Ground state of 10 particles with the Coulomb repulsion 1/r on a ring torus

10 identical classical particles lie on the torus (ρ − 1.25)² + z² = 1 (ρ is the distance from the z axis). Each of the 45 pairs adds v = 1/r, with r the straight-line distance. Enclose the lowest energy E₀ over all configurations.

Bounds are rounded outwards (lower ones down, upper ones up). Gaps come from the printed bounds.

The tangent in r² at r = 3.35 gives v ≥ 0.44776 − 0.0133r² (rounded outwards). All points lie in a ball of squared radius 5.0625, so Σ_pairs r² ≤ 506.25, and E₀ ≥ 13.41. A regular 10-gon at ρ = 2.25 has the distances 1.391, 2.645, 3.641, 4.28, 4.5. Unrounded, they give v = 0.7191, 0.3781, 0.2747, 0.2337, 0.2222, so E₀ ≤ 17.167.

The best of 600 numerical descents (point group D5d), with its particles grouped by place on the meridian, and with distances and energies from the unrounded positions:
particles | ρ | z | azimuths φ (°) | nearest r | Σv within
5 | 2.028 | 0.628 | 0 72 144 216 288 | 1.775 | 3.3936
5 | 2.028 | −0.628 | 36 108 180 252 324 | 1.775 | 3.3936
Pairs between rows add 9.6578. The total, verified and rounded up, gives E₀ ≤ 16.4450.

Let K(x, x′) = Σ_m K_m(s, s′) cos m(φ − φ′), s being the place on the meridian. If each K_m is a positive semidefinite form in a few functions of s, then Σ_ij K, with i = j included, is a sum of squares. Subtracting it and sharing the one-body terms among the pairs gives E₀ ≥ 45 min [v − 2K(x, x′) + W(x) + W(x′)] with W = −K(x, x)/9. With functions adapted to the trial configuration above, a semidefinite program picks K at sampled positions, and the minimum is then bounded rigorously on small cells that cover all positions. Its dual, the relaxed optimum, is a pair distribution that no configuration need have. The table gives its (uncertified) particle count and mean z in zones cut midway between the rows above, omitting zones with under 0.01 and merging neighbours whose means nearly coincide. Gaps are relative to 10a|v′(a)| = 5.65, with a = 1.77 the median nearest distance.
functions for m = 0, 1, … | relaxed optimum | lower bound | gap | seconds
3 1 1 | 10 at −0.01 | 15.09 | 24% | 4.3
4 2 2 1 | 6.96 at 0.17, 3.04 at −0.39 | 15.976 | 8.3% | 4.4
6 4 3 2 1 1 | 4.99 at 0.62, 5.01 at −0.62 | 16.4432 | 0.032% | 5.7
8 7 5 4 3 2 1 1 | 5 at 0.63, 5 at −0.63 | 16.4435 | 0.027% | 6.2

A harmonic costs nothing on a thin ring where its own sum vanishes. On the trial's first row of 5, the unrounded angles give Σ_ij cos m(φ − φ′) = 0, 0, 0, 0, 25, 0, 0 for m = 1 to 7. Most of the best kernel's gap of 0.0015 is lost in passing from sampled positions to whole cells.

In all, 16.4435 ≤ E₀ ≤ 16.4450, a gap of 0.027% against the tangent's 54%.